Landau levels with both Rashba and Dresselhaus coupling

An electron in the continuum plane has H = ½π² + 0.6(σ_xπ_y − σ_yπ_x) + 0.3(σ_xπ_x − σ_yπ_y), with π = p + 0.25(−y, x) for a field B = 0.5, Pauli matrices σ and ħ = m = e = 1. With n the Landau index, the parity (−1)ⁿσ_z is conserved. Enclose E, the second Landau level of parity +1.

Bounds, including intermediate ones, are rounded outwards (lower ones down, upper ones up). Relative gaps and percentages come from the printed numbers.

The state (n, σ_z) has energy ½(n + ½). The Rashba term joins (n, ↑) to (n + 1, ↓), with the squared element 2·0.5·0.6²(n + 1) = 0.36(n + 1). The Dresselhaus term joins (n, ↓) to (n + 1, ↑), with 0.09(n + 1). The sector is a chain with energies aᵢ and bonds bᵢ from i to i + 1:
i | n, spin | aᵢ | bᵢ²
0 | 0, ↑ | 0.25 | 0.36
1 | 1, ↓ | 0.75 | 0.18
2 | 2, ↑ | 1.25 | 1.08
3 | 3, ↓ | 1.75 | 0.36
4 | 4, ↑ | 2.25 | 1.8
5 | 5, ↓ | 2.75 | 0.54
6 | 6, ↑ | 3.25 | 2.52
7 | 7, ↓ | 3.75 | 0.72
8 | 8, ↑ | 4.25 | 3.24
9 | 9, ↓ | 4.75 | 0.9
10 | 10, ↑ | 5.25 | 3.96
11 | 11, ↓ | 5.75 | 1.08

Cutting the chain gives upper bounds. For lower bounds, Cauchy–Schwarz trades each bond b of the tail for shifts −w and −b²/w of its two sites. If the tail then stays above ε, there are at most as many levels below ε as negative pivots dᵢ = aᵢ − ε − bᵢ²/dᵢ₊₁.

Keep 5 sites, with w alternating between 0.82 and 0.26 from b₄ on. Site 5 becomes 2.75 − 0.26 − 1.8/0.82 ≥ 0.294, and site 6 becomes 3.25 − 0.82 − 0.54/0.26 ≥ 0.353. Every two sites these rise by 0.12 and 0.31. At ε = 0.288:
  d₄ = 1.962 − 0.82 ≈ 1.142
  d₃ = 1.462 − 0.36/1.142 ≈ 1.14676
  d₂ = 0.962 − 1.08/1.14676 ≈ 0.02022
  d₁ = 0.462 − 0.18/0.02022 ≈ −8.44
  d₀ = −0.038 + 0.36/8.44 ≈ 0.0047
With one negative pivot, E ≥ 0.288. The plain cut at ε = 0.334 has
  d₄ = 1.916
  d₃ = 1.416 − 0.36/1.916 ≈ 1.2281
  d₂ = 0.916 − 1.08/1.2281 ≈ 0.0366
  d₁ = 0.416 − 0.18/0.0366 ≈ −4.502
  d₀ = −0.084 + 0.36/4.502 ≈ −0.0040
With two negative pivots, E ≤ 0.334.

Keep 10 sites, with w alternating between 0.22 and 0.76 from b₉ on. Site 10 becomes 5.25 − 0.76 − 0.9/0.22 ≥ 0.3990909, and site 11 becomes 5.75 − 0.22 − 3.96/0.76 ≥ 0.3194736. Every two sites these rise by 0.18 and 0.053. At ε = 0.2894389:
  d₉ = 4.4605611 − 0.22 ≈ 4.2405611
  d₈ = 3.9605611 − 3.24/4.2405611 ≈ 3.1965113
  d₇ = 3.4605611 − 0.72/3.1965113 ≈ 3.23531553
  d₆ = 2.9605611 − 2.52/3.23531553 ≈ 2.18165716
  d₅ = 2.4605611 − 0.54/2.18165716 ≈ 2.21304283
  d₄ = 1.9605611 − 1.8/2.21304283 ≈ 1.14720133
  d₃ = 1.4605611 − 0.36/1.14720133 ≈ 1.14675393
  d₂ = 0.9605611 − 1.08/1.14675393 ≈ 0.01877231
  d₁ = 0.4605611 − 0.18/0.01877231 ≈ −9.12803
  d₀ = −0.0394389 + 0.36/9.12803 ≈ 0.000000059
With one negative pivot, E ≥ 0.2894389. The plain cut at ε = 0.2894412 has
  d₉ = 4.4605588
  d₈ = 3.9605588 − 3.24/4.4605588 ≈ 3.234192408
  d₇ = 3.4605588 − 0.72/3.234192408 ≈ 3.2379375366
  d₆ = 2.9605588 − 2.52/3.2379375366 ≈ 2.182285602
  d₅ = 2.4605588 − 0.54/2.182285602 ≈ 2.213111812
  d₄ = 1.9605588 − 1.8/2.213111812 ≈ 1.147224385
  d₃ = 1.4605588 − 0.36/1.147224385 ≈ 1.146757939
  d₂ = 0.9605588 − 1.08/1.146757939 ≈ 0.018773299
  d₁ = 0.4605588 − 0.18/0.018773299 ≈ −9.1275269
  d₀ = −0.0394412 + 0.36/9.1275269 ≈ −0.000000067
With two negative pivots, E ≤ 0.2894412.

In exact arithmetic, with gaps relative to the cyclotron energy 0.5:
sites | first w | lower | upper | relative gap | seconds
2 | 0.48 | 0.0 | 1.2 | 2.4 | 0.03
3 | 0.97 | 0.27 | 0.87 | 1.2 | 0.03
4 | 0.33 | 0.28 | 0.40 | 0.24 | 0.03
5 | 0.82 | 0.288 | 0.334 | 0.092 | 0.03
6 | 0.25 | 0.2893 | 0.2962 | 0.014 | 0.03
8 | 0.23 | 0.28943 | 0.28962 | 3.8e-4 | 0.03
10 | 0.22 | 0.2894389 | 0.2894412 | 4.6e-6 | 0.04
12 | 0.21 | 0.289438976 | 0.289438993 | 3.4e-8 | 0.04

The eigenstate's weights on sites 0 to 9 are about 0.1746, 7.5e-4, 0.3853, 0.3164, 0.0866, 0.0318, 0.0036, 8.7e-4, 6.1e-5 and 1.1e-5 (uncertified). They give ⟨σ_z⟩ ≈ 0.300. Second-order perturbation theory from site 1 gives 0.75 + 0.36/0.5 − 0.18/0.5 ≈ 1.110, which is above the best upper bound by 164% of 0.5.

The first three levels of each parity:
parity | level | lower | upper
+1 | 1 | −0.22173 | −0.22172
+1 | 2 | 0.28943 | 0.28944
+1 | 3 | 0.92618 | 0.92619
−1 | 1 | −0.12068 | −0.12067
−1 | 2 | 0.32384 | 0.32385
−1 | 3 | 0.67261 | 0.67262
The ground level has parity +1, and the first gap lies between 0.10104 and 0.10106.